Heat-bath dynamics of the antiferromagnetic Ising chain in a field

Each site of an infinite chain has a spin + or −. A configuration's weight has a factor 1/4 for each pair of equal neighbours and 3 for each + spin. At rate 1 each site is redrawn given all the others. Bound the generator's gap Δ in equilibrium.

All bounds are rounded outwards (lower ones down, upper ones up). The percentage width comes from the printed bounds, as does the percentage after “at least”, which is rounded down.

Minus the generator is H = Σhᵢ, with projectors hᵢ = 1 − (conditional average over site i). In each context, with a dot for that site, the odds of +:− are
3:16 in +·+
3:1 in +·− −·+
48:1 in −·−

Path coupling gives Δ ≥ κ if a one-site difference between two copies always heals faster, by κ, than it spreads. It spreads to a neighbour at the difference of that neighbour's two flip rates. The worst contexts, one for each net rate:
context | healing rate | spreading rates at offsets −1,1 | net
−+·+− | 1 | 45/196, 45/196 | 53/98
++·+− | 1 | 45/76, 45/196 | 166/931
++·++ | 1 | 45/76, 45/76 | −7/38
So it fails.

H² is H plus anticommutators, and only nearby ones can be negative. They obey {hᵢ,hⱼ} ≥ −c(hᵢ + hⱼ), with c the largest canonical correlation below 1 between the two sites, given the rest. The leading cases, one for each nonzero value:
context | joint weights | c²
+··+ | [[9,48], [48,16]] | 2160²/(57·64·57·64) = 2025/5776
+··− | [[9,3], [48,1]] | 135²/(12·49·57·4) = 2025/14896
−··− | [[144,48], [48,1]] | 2160²/(192·49·192·49) = 2025/38416
So c ≤ 45/76: H² ≥ (1 − 2c)H has coefficient −7/38 and fails.

The transfer matrix on +, − is [[3,4], [12,1]]/4. From (4x + 5)(4x − 9) = 0 its top eigenvalue is 9/4, with left vector (2, 1) and right (2, 3). So P(++) = 4/21, P(+−) = 8/21, P(−+) = 8/21, P(−−) = 1/21.

Upper bounds. A test function Σₓe^(ikx)uₓ gives Δ ≤ f/S, its Dirichlet form over its variance, per site. Below, [w] is 1 where the string w occurs and 0 elsewhere. For u = spin at k = π, f sums probability × rate × |change|² over one direction of each move that contributes: +(−→+)+ 64/189 × 3/19 × 4; +(−→+)− 8/189 × 3/4 × 4; −(−→+)+ 8/189 × 3/4 × 4; −(−→+)− 1/189 × 48/49 × 4. S is the Fourier sum of the covariances at all distances, and both come from unrounded values. The best few distinct bounds from each length of string, with k the best multiple of π/2 or π/3 for each u:
u | mean | covariance at distance 0, 1, … | k | S | f | Δ ≤
spin | 1/7 | 48/49, −80/147, 400/1323 | π | 24/7 | 3184/6517 | 0.143
[++] | 4/21 | 68/441, 4/147, −20/1323 | 2π/3 | 608/3843 | 20/171 | 0.740
[+−] | 8/21 | 104/441, −64/441, 320/3969 | π | 8/9 | 0.1856 | 0.209
[+−+] | 64/189 | 0.224, −0.115, 0.0860 | π | 4288/5103 | 0.127 | 0.152
[−+−] | 16/63 | 752/3969, −256/3969, 0.0860 | π | 400/567 | 0.166 | 0.236
[+−+−] | 128/567 | 0.175, −0.0510, 0.0828, −0.0510 | π | 0.6717 | 0.1826 | 0.272
Optimizing u on 2, 3, 4, 7, 9 sites (2, 4, 8, 64, 256 parameters, 0.4 s) gives Δ ≤ 398/2793, 0.13951, 0.139432, 0.139419, 0.139419 at k = π.

Lower bounds. Let εₘ be the least nonzero level of m consecutive terms with the worst fixed boundary. Terms more than 1 apart commute, so their products are ≥ 0, and ‖h‖ ≤ 1. Squaring the block and adding its translates, as Knabe did, then gives Δ ≥ (mεₘ − 1)/(m − 1). Gosset and Mozgunov's weights j(m + 1 − j) on the terms give (75/77)(ε₈ − 1/15) at m = 8. A semidefinite program also finds a γ for which H² − γH splits into positive m-term pieces and positive distant products, so Δ ≥ γ.
m | largest matrix | εₘ ≥ | that boundary | Knabe | Gosset–Mozgunov | unknowns in the program | γ | seconds
2 | 4 | 31/76 | +…+ | none | none | 4 | 0.0959 | 0.01
3 | 8 | 0.3224 | +…+ | none | 7/225 | 24 | 0.1310 | 0.02
4 | 16 | 0.2580 | +…+ | 4/375 | 0.0690 | 112 | 0.1382 | 0.03
5 | 32 | 0.2286 | +…+ | 0.0357 | 0.0937 | 480 | 0.13900 | 0.1
6 | 64 | 0.2053 | +…+ | 0.0463 | 0.101 | 1984 | 0.13922 | 2
7 | 128 | 0.1918 | +…+ | 0.0571 | 0.108 | 8064 | 0.139349 | 58
8 | 256 | 0.1811 | +…+ | 0.0641 | 0.111 | – | not run | 0.1

So 0.139349 ≤ Δ ≤ 0.139419, a width of 0.050% of the upper bound. The level ε₈ exceeds Δ by at least 29%.